Pair binding on a seven-site cluster with 13 bonds in the repulsive Hubbard model, over a range of U

The seven sites have one orbital each, and the 13 bonds are 1–2–3–4–5–6, 1–3, 1–4, 2–4, 2–5, 2–6, 2–7, 4–6 and 4–7. The Hamiltonian is H = −t Σ hᵢⱼ + U Σ nᵢ↑nᵢ↓, where hᵢⱼ = Σσ (c†ᵢσ cⱼσ + h.c.) hops along a bond. Here t = 1, so energies are in units of t.

E(N) is the lowest energy of this finite model with N electrons, and Δ = E(12) + E(10) − 2E(11) is negative when a pair binds. What is its sign throughout 3 ≤ U ≤ 8?

Lower bounds are rounded down, and intervals where Δ's sign is proved are rounded inwards. Percentages come from the printed intervals.

The one-electron levels are −4.084, −1, −0.213, 1 (three times) and 2.297, so 11 free electrons leave an open shell, with five in the three orbitals at 1. Values on a grid prove nothing in between, but each E is a minimum of functions linear in U, and so is concave. It therefore lies above the chord through any two lower bounds, between their points, and below the straight line ⟨H(U)⟩ of any one trial state, whose slope is that state's number of doubly occupied sites. The lower bounds below come from verified Cholesky factorizations (the numbers of multiplets are 441 for N = 10, 147 for N = 11 and 49 for N = 12; 0.3 s in all), and the lines from the lowest state at each point, rounded upwards.

U | E(10) ≥ | line above E(10) | E(11) ≥ | line above E(11) | E(12) ≥ | line above E(12)
3 | 3.0212 | −6.3233 + 3.1149U | 6.8705 | −5.3888 + 4.0865U | 10.7099 | −4.4595 + 5.0565U
3.48 | 4.5125 | −6.2727 + 3.0993U | 8.8291 | −5.3501 + 4.0746U | 13.1351 | −4.4347 + 5.0489U
4 | 6.1203 | −6.2212 + 3.0855U | 10.9450 | −5.3108 + 4.064U | 15.7587 | −4.4095 + 5.0421U
5 | 9.1952 | −6.1326 + 3.0656U | 15.0009 | −5.2432 + 4.0489U | 20.7957 | −4.3662 + 5.0324U
6 | 12.2535 | −6.057 + 3.0518U | 19.0442 | −5.1858 + 4.0384U | 25.8245 | −4.3291 + 5.0257U
7 | 15.3000 | −5.9925 + 3.0418U | 23.0786 | −5.1371 + 4.0309U | 30.8475 | −4.2974 + 5.0208U
8 | 18.3380 | −5.9372 + 3.0345U | 27.1065 | −5.0955 + 4.0253U | 35.8663 | −4.2701 + 5.0171U

The lines above the mean of E(10) and E(12) from U = 7 and 8 meet at U ≈ 7.50909, at a height of 25.1264. The rival chord, under E(11), is at 25.1292 there and clears both ends too, so Δ < 0 on that whole interval. The points were chosen one at a time, each near the middle of a long stretch that was still open. Using every interval's chords and the lines from its two ends, they decide this much:

point added | proved | share of the range left open
3 and 8 | Δ < 0 on (3, 3.12) and (7.83, 8) | 94%
6 | Δ < 0 on (3, 3.17), (5.76, 6.62) and (7.3, 8) | 65%
4 | Δ < 0 on (3, 3.42), (3.52, 4.36), (5.57, 6.62) and (7.3, 8) | 40%
5 | Δ < 0 on (3, 3.42), (3.52, 6.62) and (7.3, 8) | 16%
7 | Δ < 0 on (3, 3.42) and (3.52, 8) | 2.0%
3.48 | Δ < 0 on (3, 8) | 0%

Repulsion alone thus binds a pair here: at U = 5, two copies of the cluster gain at least 0.0106 (in units of t) by holding 10 and 12 electrons instead of 11 each.